Blume–Capel model on the checkerboard lattice, with J₁, J₂, h and D

The infinite checkerboard lattice consists of the integer points (x, y) with x + y odd, with metric R² = x² + y². Only symmetries that also keep the grid of points with x and y both even count. Each site has a spin S = 0 or ±1, and H = Σ J SᵢSⱼ + Σ D Sᵢ² − Σ h Sᵢ, counting each pair once, with couplings labelled by symmetry class.

class | R² | example | pairs per site
1 | 2 | (1,0) to (0,1) | 2
2 | 4 | (−1,0) to (1,0) | 1

Bound the ground-state energy per site, E₀, for (J₁, J₂, h, D) = (−3, 1, 1, 3), (3, 2, 10, 4), (4, 3, 6, 5), (5, 2, 24, 2), (5, 5, 1, 6), (4, 3, 16, 1) and (5, 1, 2, 1).

With spatial averages M = ⟨S⟩, Q = ⟨S²⟩ and C = ⟨SᵢSⱼ⟩, the energy per site is E = 2J₁C₁ + J₂C₂ − hM + DQ. An inequality that holds in every state of a small cluster can be averaged over all the cluster's symmetry images. That makes it a linear constraint on these moments in any configuration, periodic or not. Below, a, b, c, … are the values on a cluster's sites, in order, and brackets give the classes of their pairs. Each step adds a constraint that the last optimum violates, and minimizes E again. The steps were picked from a wider search, with the final certificate known.

For (−3, 1, 1, 3), E = −M + 3Q − 6C₁ + C₂. Term by term, E ≥ −8 at the moments (M, Q, C₁, C₂) = (1, 0, 1, −1).
On the site a (1,0), the integer N = a has ⟨N⟩ = M and ⟨N²⟩ = Q, so N(N−1) ≥ 0 gives L₁ = −M + Q ≥ 0. It was −1 at the last optimum; now linear programming gives E ≥ −7 at (0, 0, 1, −1).
On (1,0), (0,1) [in class 1], (a−b)(a−b−1) ≥ 0 gives L₂ = Q − C₁ ≥ 0. It was −1; now E ≥ −5 at (1, 1, 1, −1).
On (−1,0), (1,0) [in class 2], (a+b)(a+b−1) ≥ 0 gives L₃ = −M + Q + C₂ ≥ 0. It was −1; now E ≥ −4 at (1, 1, 1, 0).
On the right triangle a (−1,0), b (1,0), c (0,1) [ac, bc in class 1; ab in 2], (2c−a−b)(2c−a−b−1) ≥ 0 gives L₄ = 3Q − 4C₁ + C₂ ≥ 0. It was −1; now E ≥ −3 at (1, 1, 1, 1).
The certificate is E + 3 = L₄ + (1 − M) + 2(1 − C₁), in which no term is negative. From above, a search of periodic cells suggests S = +1 everywhere. Per cell SᵢSⱼ sums to 4 over 4 and 2 over 2 pairs, which matches the optimum, so E₀ = −3.
Relative to the ordering energy (a uniformly random configuration’s energy minus this one’s), 2 + 3 = 5, the gap went 100%, 80%, 40%, 20%, 0, and dropping one constraint reopens it to 20% (L₄). For general couplings the multipliers are D − 3J₂ on L₁, J₂ on L₄, 3J₂ + h − D on (1 − M) and −2J₁ − 4J₂ on (1 − C₁). Varying h alone, the proof holds for h ≥ 0.

For (3, 2, 10, 4), E = −10M + 4Q + 6C₁ + 2C₂. With L₁ to L₄, E ≥ −12 at (1, 1, −1, 0).
On the sites of L₂, (a+b)(a+b−1) ≥ 0 gives L₅ = −M + Q + C₁ ≥ 0. It was −1; now E ≥ −6 at (1, 1, 0, 0).
On the sites of L₃, (a+b−1)(a+b−2) ≥ 0 gives L₆ = 1 − 3M + Q + C₂ ≥ 0. It was −1; now E ≥ −5 at (1/2, 1, −1/2, −1/2).
On the sites of L₃, −a − b + ab ≥ −1 in all 3² states, so L₇ = 1 − 2M + C₂ ≥ 0. It was −1/2; now E ≥ −4 at (1, 1, 0, 1).
On the sites of L₄, (a+b+c−1)(a+b+c−2) ≥ 0 gives L₈ = 2 − 9M + 3Q + 4C₁ + 2C₂ ≥ 0. It was −2; now E ≥ −3 at (0, 1, −1, −1/2).
On the sites of L₄, −3a − 3b − 5c + a² + b² + 3c² + 2ab + 4ac + 4bc ≥ −2 in all 3³ states, so L₉ = 2 − 11M + 5Q + 8C₁ + 2C₂ ≥ 0. It was −2; now E ≥ −2 at (5/7, 1, −1/7, 1).
The certificate is E + 2 = (1/2)L₈ + (1/2)L₉. Take S = +1 where x ≡ 1 mod 2; otherwise S = 0 (2-site cell). Per cell SᵢSⱼ sums to 0 over 4 and 1 over 2 pairs, and the moments are (1/2, 1/2, 0, 1/2), so E₀ = −2.
Relative to the ordering energy, 8/3 + 2 = 14/3, the gap went 214%, 86%, 64%, 43%, 21%, 0, and dropping one constraint reopens it to 11% (L₈) or 21% (L₉).

For (4, 3, 6, 5), E = −6M + 5Q + 8C₁ + 3C₂. With L₁ to L₉, E ≥ −11/2 at (−1/2, 1/2, −1, −1).
On the sites of L₄, (a+b+c)(a+b+c−1) ≥ 0 gives L₁₀ = −3M + 3Q + 4C₁ + 2C₂ ≥ 0. It was −3; now E ≥ −3/2 at (0, 1, −1, 1/2).
On the sites of L₄, (a+b+2c)(a+b+2c−1) ≥ 0 gives L₁₁ = −2M + 3Q + 4C₁ + C₂ ≥ 0. It was −1/2; now E ≥ −8/7 at (1/7, 1, −5/7, 1/7).
On the square a (0,−1), b (−1,0), c (1,0), d (0,1) [ab, ac, bd, cd in 1; ad, bc in 2], N = a+b+c+d has ⟨N⟩ = 4M and ⟨N²⟩ = 4Q + 8C₁ + 4C₂, so N(N−1) ≥ 0 gives L₁₂ = −M + Q + 2C₁ + C₂ ≥ 0. It was −3/7; now E ≥ −1/3 at (1/3, 1/3, 0, 0).
On the sites of L₁₂, N = a+b+c+d has ⟨N⟩ = 4M and ⟨N²⟩ = 4Q + 8C₁ + 4C₂, so (N−1)(N−2) ≥ 0 gives L₁₃ = 1 − 6M + 2Q + 4C₁ + 2C₂ ≥ 0. It was −1/3; now E ≥ −1/4 at (1/4, 1/4, 0, 0).
The certificate is E + 1/4 = 2L₅ + (5/2)L₁₂ + (1/4)L₁₃. Take S = −1 at (0,1); S = 0 at (0,3); otherwise S = +1, with periods (2,2), (2,−2) (4-site √2×√2 cell). Per cell SᵢSⱼ sums to −4 over 8 and 2 over 4 pairs, and the moments are (1/4, 3/4, −1/2, 1/2), so E₀ = −1/4.
Relative to the ordering energy, 10/3 + 1/4 = 43/12, the gap went 147%, 35%, 25%, 2.3%, 0, and dropping one constraint reopens it to 7.0% (L₅), 21% (L₁₂) or 2.3% (L₁₃). The simpler choice of S = −1 where x ≡ 1 mod 2; otherwise S = +1 (2-site cell) has moments (0, 1, −1, 1), so the certificate's nonzero term is L₁₃ = 1, and it lies (1/4)·1 = 1/4 above the lower bound.

For (5, 2, 24, 2), E = −24M + 2Q + 10C₁ + 2C₂. With L₁ to L₁₃, E ≥ −15 at (1, 1, 1/2, 1).
On the sites of L₂, (a+b−1)(a+b−2) ≥ 0 gives L₁₄ = 1 − 3M + Q + C₁ ≥ 0. It was −1/2; now E ≥ −13 at (2/3, 1, 0, 1/2).
On the sites of L₂, −a − b + ab ≥ −1 in all 3² states, so L₁₅ = 1 − 2M + C₁ ≥ 0. It was −1/3; now E ≥ −32/3 at (2/3, 2/3, 1/3, 1/3).
On the sites of L₁₂, N = a+b+c+d has ⟨N⟩ = 4M and ⟨N²⟩ = 4Q + 8C₁ + 4C₂, so (N−2)(N−3) ≥ 0 gives L₁₆ = 3 − 10M + 2Q + 4C₁ + 2C₂ ≥ 0. It was −1/3; now E ≥ −21/2 at (3/4, 3/4, 1/2, 1/2).
The certificate is E + 21/2 = L₁ + L₇ + 8L₁₅ + (1/2)L₁₆. Take S = 0 at (1,0); otherwise S = +1, with periods (2,2), (2,−2) (4-site √2×√2 cell). Per cell SᵢSⱼ sums to 4 over 8 and 2 over 4 pairs, which matches the optimum, so E₀ = −21/2.
Relative to the ordering energy, 4/3 + 21/2 = 71/6, the gap went 38%, 21%, 1.4%, 0, and dropping one constraint reopens it to 20% (L₁₅) or 1.4% (L₁₆). Dropping just L₁ or L₇ costs nothing. As C₁ = 1/2 − L₁ − L₇ − L₁₅ + (1/2)L₁₆, any configuration within ε of E₀ has 1/2 − ε ≤ C₁ ≤ 1/2 + ε.

For (5, 5, 1, 6), E = −M + 6Q + 10C₁ + 5C₂. With L₁ to L₁₆, E ≥ −4 at (−1, 0, −1/2, 0).
On the sites of L₂, (a+b)(a+b+1) ≥ 0 gives L₁₇ = M + Q + C₁ ≥ 0. It was −3/2; now E ≥ −5/3 at (−2/3, 1, −1/3, −1).
On the sites of L₄, (a+b+c)(a+b+c+1) ≥ 0 gives L₁₈ = 3M + 3Q + 4C₁ + 2C₂ ≥ 0. It was −7/3; now E ≥ 0 at (0, 0, 0, 0).
The certificate is E = (17/5)L₁₂ + (4/5)L₁₈ + (1/5)Q. Take S = 0 everywhere. Per cell SᵢSⱼ sums to 0 over 4 and 0 over 2 pairs, which matches the optimum, so E₀ = 0.
Relative to the ordering energy, 4, the gap went 100%, 42%, 0, and dropping one constraint reopens it to 38% (L₁₂) or 42% (L₁₈). For general couplings the multipliers are (4J₁ − J₂ + 2h)/5 on L₁₂, 2J₁ − 2J₂ on L₁₇, (3J₂ − 2J₁ − h)/5 on L₁₈ and (2J₂ + h + 5D − 8J₁)/5 on Q. Varying h alone, the proof holds for 0 ≤ h ≤ 5.

For (4, 3, 16, 1), E = −16M + Q + 8C₁ + 3C₂. With L₁ to L₁₈, E ≥ −7 at (1/2, 1, 0, 0).
The certificate is E + 7 = L₇ + L₁₃ + 4L₁₅ + (1 − Q). Take S = −1 at (1,0); otherwise S = +1, with periods (2,2), (2,−2) (4-site √2×√2 cell). Per cell SᵢSⱼ sums to 0 over 8 and 0 over 4 pairs, which matches the optimum, so E₀ = −7.
Relative to the ordering energy, 2/3 + 7 = 23/3, dropping one constraint reopens the gap to 4.9% (L₁₃) or 10% (L₁₅). Dropping just L₇ costs nothing. The simpler choice of S = +1 where x ≡ 1 mod 2; otherwise S = 0 (2-site cell) has moments (1/2, 1/2, 0, 1/2), so the certificate's nonzero terms are L₇ = 1/2 and 1 − Q = 1/2, and it lies 1/2 + 1/2 = 1 above the lower bound.

For (5, 1, 2, 1), E = −2M + Q + 10C₁ + C₂. With L₁ to L₁₈, E ≥ −8 at (0, 1, −1, 1).
The certificate is E + 8 = 2L₁₂ + (1 − Q) + 6(1 + C₁) + (1 − C₂). Take S = −1 where x ≡ 1 mod 2; otherwise S = +1 (2-site cell). Per cell SᵢSⱼ sums to −4 over 4 and 2 over 2 pairs, which matches the optimum, so E₀ = −8.
As M = −L₁₂ − (1 − Q) + 2(1 + C₁) − (1 − C₂), any configuration within ε of E₀ has −ε ≤ M ≤ (1/3)ε.

The searches whose results were kept took 0.2 s.